Second-order bounds on the number of promoted electrons in triplet SiCO

SiCO is linear, in the order Si–C–O along z. It has Si–C = 1.82 Å and C–O = 1.16 Å. Ĥ is the Coulomb Hamiltonian of 8 electrons (20 more are frozen) in 9 orbitals: 2π⁴ 9σ² 3π² of Hartree–Fock (ROHF) in cc-pVDZ, and the 4 virtual combinations closest to the STO-3G space. Its rounded integrals define a finite-basis problem, not the continuum one. Energies are in Eh, with totals counted from E(ROHF) = −401.606 Eh. The spin-averaged Fock levels are 2π −0.636 (70% on O), 9σ −0.431 (86% on Si), 3π −0.145 (72% on Si), 4π 0.237 (53% on C), 10σ 0.369 (68% on Si) and 11σ 0.958 (56% on C). Percentages are uncertified weights of orbitals on atoms and, below, of vectors in excitations i → a of the ROHF determinant (only the largest are listed).

ψ is the lowest of 1902 ³A₂ states (in C₂v), and A is the number of promoted electrons, the total occupation of the orbitals that ROHF leaves empty. Operators are projected on these states. Enclose ⟨A⟩ in ψ with a width quadratic in the error of the trial states φ: configuration interaction truncated by excitation rank. A sharp floor under the second level may be used. Bounds are rounded outwards. Widths are taken from the printed bounds; other table entries, intermediate steps and diagnostics use unrounded values.

As exceptions, shares of the width and ratios quoted in the text come from the printed numbers. The bound s on the sine of φ's angle to ψ is rounded up.

The one-electron matrix of A has the rounded eigenvalues 0 (×5), 1 (×4). Filling the unrounded ones from either end with 5 up spins and 3 down spins gives A₋ = 0 ≤ A ≤ A₊ = 7. The second ³A₂ level (91% 3π → 4π), rounded down, is β = 0.139. A verified Cholesky factorization of Ĥ − β plus a rank-one term proves that only ψ lies below it (this step needs the whole matrix, and is not timed below). Let E and a be the means in φ, r = (Ĥ − E)φ, σ = ‖r‖ and f = (A − a)φ. By Temple and Eckart, the sine of φ's angle to ψ is at most s = σ/√(σ² + (β − E)²).

For x ⊥ φ, subtracting [Ĥ, |x⟩⟨φ| − |φ⟩⟨x|] from A leaves ⟨A⟩ unchanged since ψ is an eigenstate (the hypervirial theorem). In φ, the mean becomes a′ = a − 2⟨r, x⟩ and the spread ρ = ‖f − Kx‖, where K is Ĥ − E projected off φ. Splitting ψ along and across φ then puts ⟨A⟩ between a′ ∓ 2sρ + s²(A∓ − a′ ∓ 2σ‖x‖), and solving Kx ≈ f removes the term linear in s.

CISDTQ5 has E = −0.0750 and σ = 0.002538, so s = 0.002538/√(0.002538² + 0.2140²) ≈ 0.0119. It has a = 0.112498, ‖f‖ = 0.4445 and ⟨r, f⟩ = 0. On f, K has mean 1.1704 and root mean square 1.2461, so the best multiple is x = (1.1704/1.2461²) f = 0.754 f, with ρ = 0.4445×√(1 − (1.1704/1.2461)²) ≈ 0.15. With x minimizing ρ among m vectors f, Kf, …:
m | ms | ρ | ‖x‖ | a′ | 2sρ | lower | upper
0 | – | 0.444 | 0 | 0.112498 | 0.0105 | 0.101 | 0.125
1 | 16 | 0.152 | 0.335 | 0.112498 | 0.00362 | 0.1088 | 0.1171
2 | 41 | 0.0719 | 0.415 | 0.112520 | 0.00170 | 0.1107 | 0.1152
4 | 62 | 0.0238 | 0.458 | 0.112510 | 0.000565 | 0.1119 | 0.1141
8 | 95 | 0.00531 | 0.470 | 0.112508 | 0.000126 | 0.1123 | 0.1137
16 | 150 | 0.000195 | 0.473 | 0.112508 | 4.61×10⁻⁶ | 0.11248 | 0.11349

At m = 16 the bounds are 0.112508 − 4.61×10⁻⁶ − 0.000141×(0.113 + 0.0024) and 0.112508 + 4.61×10⁻⁶ + 0.000141×(6.887 + 0.0024). The two terms in ρ are then 0.91% of the width, against 88% at m = 0. The last x is 28% 3π² → 4π², 19% 2π² → 4π² and 8.7% 9σ 3π → 4π 10σ, and its largest contributions to a′ − a are 2.3×10⁻⁶ (2π⁴ 9σ² → 4π⁴ 10σ²), 2.1×10⁻⁶ (2π² 9σ² 3π² → 4π⁴ 10σ²) and 9.3×10⁻⁷ (2π³ 9σ² 3π → 4π⁴ 10σ²).

Diagonalization gives 0.1125108, from which these errors are counted. Each row uses the first m within 15% of its best width (before clipping to A's range), and the last column divides its width by 0.113, the distance from ROHF's 0 to the uncertified true 0.113 (A₋ or A₊ marks a bound no better than that):
φ | dimension | σ | s | error of a | of the last a′ | width at m = 0 | m used | lower | upper | relative width
ROHF | 1 | 0.304 | 0.910 | −0.11 | −0.11 | 5.8 | 0 | A₋ | 5.8 | 51
CIS | 17 | 0.300 | 0.904 | −0.11 | −0.11 | 5.9 | 0 | A₋ | 5.9 | 52
CISD | 145 | 0.108 | 0.459 | −0.021 | −0.0082 | 2.0 | 2 | A₋ | 1.7 | 15
CISDT | 625 | 0.0564 | 0.257 | −0.0059 | −0.0023 | 0.79 | 4 | 0.08 | 0.59 | 4.5
CISDTQ | 1332 | 0.0146 | 0.0682 | −0.00037 | −8.8×10⁻⁵ | 0.16 | 8 | 0.111 | 0.146 | 0.31
CISDTQ5 | 1782 | 0.00254 | 0.0119 | −1.2×10⁻⁵ | −2.9×10⁻⁶ | 0.024 | 16 | 0.11248 | 0.11349 | 0.0089
CISDTQ56 | 1896 | 4.97×10⁻⁵ | 0.000233 | <10⁻⁸ | <10⁻⁸ | 0.00042 | 32 | 0.1125107 | 0.1125112 | 4.4×10⁻⁶

For ROHF and CIS the commutator gains less than 15%. From CIS to CISDTQ56, s falls 3900-fold, the plain width 14000-fold and the corrected one 1.2×10⁷-fold. The largest changes of occupation from ROHF are 2π −0.085, 9σ −0.027, 4π +0.095, 10σ +0.015 and 11σ +0.003 (uncertified).

Changing C–O from 1.16 Å, with new orbitals, CISDTQ56 gives:
C–O | ROHF | range | s | m | ρ | a′ | lower | upper
1.00 Å | 0 | [0, 7] | 0.00013 | 32 | 1.8×10⁻⁸ | 0.0835491 | 0.0835490 | 0.0835492
1.40 Å | 0 | [0, 7] | 0.00054 | 32 | 5.6×10⁻⁷ | 0.1531022 | 0.1531021 | 0.1531042
1.60 Å | 0 | [0, 7] | 0.00071 | 32 | 5.7×10⁻⁶ | 0.2085435 | 0.2085434 | 0.2085469
1.90 Å | 0 | [0, 7] | 0.0068 | 32 | 0.00024 | 0.48570 | 0.48567 | 0.48600

So ⟨A⟩ rises at each step from 1.00 Å to 1.90 Å.